Quantum bond vibrations in heptatrienyl, C₇H₉

In a Su–Schrieffer–Heeger model without Coulomb terms, 7 π electrons in all, each of spin ½, move on 7 carbon atoms, bonded along 1–2–3–4–5–6–7. The one-electron matrix h has −t on each of the 6 bonds, and each t is the coordinate of its own untruncated oscillator, with the potential (t − 1)²/κ and the quantum ω. In units of an unstrained bond's hopping, κ = 1 and ω = 0.1. Enclose the ground energy E, counted from the free oscillators' zero-point energy.

Bounds are rounded outwards (lower ones down, upper ones up), and both terms of a bond's energy are rounded so as to lower it. The tables' gaps come from the printed numbers.

At t = 1, det(x + h) = x(x² − 2)(x⁴ − 4x² + 2). The occupied Hückel levels are −1.848, −1.414, −0.765, 0, the last singly, which before rounding give −8.055. A Lewis structure that doubles 2–3, 4–5, 6–7, at t = 2, gives E ≤ −3·3 = −9.

At any geometry the electrons' energy is at least −tr|X|, with X = h − μ, and tr|X| ≤ tr(A + XA⁻¹X)/2 for every matrix A > 0. That is quadratic in the t's, so H lies above a set of softened harmonic oscillators. For μ = 0 and a diagonal A, each atom adds −A/2. A bond gains −ct², with c the mean of 1/A on its two atoms, and its ground energy is −c/(1 − κc) + (ω/2)(√(1 − κc) − 1).
A = 2.3, as in McClelland's bound, gives E ≥ −7·1.15 − 6(0.7693 + 0.0125) = −12.7408. Better, take A = 1.9 on the two atoms with one bond and 2.5 on the five atoms with two bonds:
two bonds of type 1–2: c = 44/95, 1 − κc = 51/95, energy −0.8628 − 0.0134
four bonds of type 2–2: c = 2/5, 1 − κc = 3/5, energy −0.6667 − 0.0113
So E ≥ −(2·1.9 + 5·2.5)/2 − 2·0.8762 − 4·0.678 = −12.6144.

From above, relaxing the bonds to t = 1 + κp, with p the bond order, moves the levels to −3.01, −2.38, −1.46, 0, at an elastic cost of 2.836. From the unrounded levels, that determinant gives E ≤ −10.863, and mixing in states with one phonon and one electron–hole pair gives E ≤ −10.890 (20 ms). The tables give upper minus lower bound relative to the upper bound's gain over Hückel, here 2.835. The choice A = |X|, with μ at the Fermi level, makes the inequality exact at one geometry, but here μ lies on the half-filled level, so |X| is singular. The first two rows are worked above, and the last bound is a separate certificate with a full matrix A.
A | E ≥ | gap
a number | −12.7408 | 65%
by number of bonds | −12.6144 | 61%
optimized (30 ms) | −11.255 | 13%

The optimized A leaves frequencies of 0.10, 0.29, 0.33, 0.73, 0.76, 0.78 times ω. Against the determinant it loses 0.392, 61% of that in the potential's minimum and 39% in zero-point energy, while the phonon admixture gains 0.027. Uncertified:
bonds | relaxed t | mean t in the lower bound
1–2, 6–7 | 1.86 | 1.86
2–3, 5–6 | 1.48 | 1.46
3–4, 4–5 | 1.67 | 1.65

one change | range of relaxed t | E ≥, optimized A | E ≤ | gap
ω = 0.03 | as above | −11.147 | −10.871 | 9.8%
ω = 0.3 | as above | −11.531 | −10.937 | 21%
ω = 0.5 | as above | −11.772 | −10.976 | 27%
ω = 1 | as above | −12.299 | −11.054 | 42%
κ = 0.1 | 1.05 to 1.08 | −8.410 | −8.337 | 26%
κ = 0.2 | 1.11 to 1.17 | −8.730 | −8.619 | 20%
κ = 0.3 | 1.16 to 1.25 | −9.046 | −8.902 | 17%
κ = 1.2 | 1.56 to 2.05 | −11.897 | −11.461 | 13%
κ = 1.5 | 1.67 to 2.32 | −12.871 | −12.320 | 13%